Ground-state phase diagram of the lattice gas on the simple cubic lattice

The infinite simple cubic lattice consists of the integer points (x, y, z), with metric R² = x² + y² + z². Each site has an occupation n = 0 or 1, and H = Σ V nᵢnⱼ + Σ W nᵢnⱼnₖ − Σ μ nᵢ, counting each pair once, with couplings labelled by symmetry class. W acts on every image of the right triangle (0,0,0), (1,0,0), (0,1,0) (12 per site).

class | R² | example | pairs per site
1 | 1 | (0,0,0) to (1,0,0) | 3

Bound the ground-state energy per site, E₀, for all real V₁, W and μ.

With spatial averages θ = ⟨n⟩, P = ⟨nᵢnⱼ⟩ and T = ⟨nᵢnⱼnₖ⟩, the energy per site is E = −μθ + 3V₁P₁ + 12WT. An inequality that holds in every state of a small cluster can be averaged over all the cluster's symmetry images. That makes it a linear constraint on these moments in any configuration, periodic or not. Below, a, b, c, … are the values on a cluster's sites, in order, and brackets give the classes of their pairs.

On the pair a (0,0,0), b (1,0,0) [in class 1], L₁ = ⟨(1−a)(1−b)⟩ = 1 − 2θ + P₁ ≥ 0.
On the right triangle a (0,0,0), b (1,0,0), c (0,1,0) [ab, ac in class 1; abc in T], ⟨ab(1−c) + ac(1−b)⟩ = 2P₁ − 2T, so L₂ = P₁ − T ≥ 0.
On the sites of L₂, L₃ = ⟨a(1−b)(1−c)⟩ = θ − 2P₁ + T ≥ 0.
On the square a (0,0,0), b (1,0,0), c (0,1,0), d (1,1,0), add these lines, whose means follow the arrows:
  −(a + b + c + d) → −4θ
  abc + abd + acd + bcd → 4T
Over 2⁴ states the least sum is −2, so L₄ = 1 − 2θ + 2T ≥ 0.
On the tetrahedron a (0,0,0), b (1,0,0), c (0,1,0), d (0,0,1) [ab, ac, ad in class 1; abc, abd, acd in T], L₅ = ⟨abcd + a(1−b)(1−c)(1−d)⟩ = θ − 3P₁ + 3T ≥ 0.

These, with the obvious T ≥ 0, enclose a polytope with 5 vertices. As E is linear, its least value at a vertex bounds E₀ from below.

vertex | k with Lₖ = 0 | θ | P₁ | T | E
I | 1, 2, 3 | 1 | 1 | 1 | 3V₁ + 12W − μ
II | 2, 3, 5 | 0 | 0 | 0 | 0
III | 4, 5 | 1/2 | 1/6 | 0 | (V₁ − μ)/2
IV | 1, 2, 4 | 1/2 | 0 | 0 | −μ/2
V | 1, 3, 4, 5 | 3/4 | 1/2 | 1/4 | (6V₁ + 12W − 3μ)/4

Periodic structures realize these:
I: the full lattice.
II: the empty lattice.
III: particles only where y + z ≡ 0 mod 2 (2-site cell, space group P4/mmm).
IV: particles only where x + y + z ≡ 0 mod 2 (2-site cell, rock-salt order).
V: vacancies only at (0,0,0), with periods (1,1,1), (1,−1,1), (−1,1,1) (4-site cell, space group Im-3m).

As all 5 are realized, the bound is always exact. A realized vertex is a ground state wherever no adjacent vertex (in brackets) is lower:
I: μ ≥ 3V₁ + 12W (II), μ ≥ 6V₁ + 24W (IV), μ ≥ 6V₁ + 36W (V).
II: 3V₁ + 12W ≥ μ (I), V₁ ≥ μ (III), μ ≤ 0 (IV), 2V₁ + 4W ≥ μ (V).
III: μ ≥ V₁ (II), V₁ ≤ 0 (IV), 4V₁ + 12W ≥ μ (V).
IV: 6V₁ + 24W ≥ μ (I), μ ≥ 0 (II), V₁ ≥ 0 (III), 6V₁ + 12W ≥ μ (V).
V: 6V₁ + 36W ≥ μ (I), μ ≥ 2V₁ + 4W (II), μ ≥ 4V₁ + 12W (III), μ ≥ 6V₁ + 12W (IV).

The last table starts from the box in which each moment has its own range, and admits the Lₖ by cluster size. It counts the region's vertices and those that a structure realizes. The searches whose results were kept took 0.03 s, with candidate clusters and inequalities already listed.

inequalities | vertices | realized | relative volume
none | 8 | 2 | 41.1
up to 2 sites | 8 | 3 | 30.9
up to 3 sites | 4 | 3 | 1.14
up to 4 sites | 5 | 5 | 1.00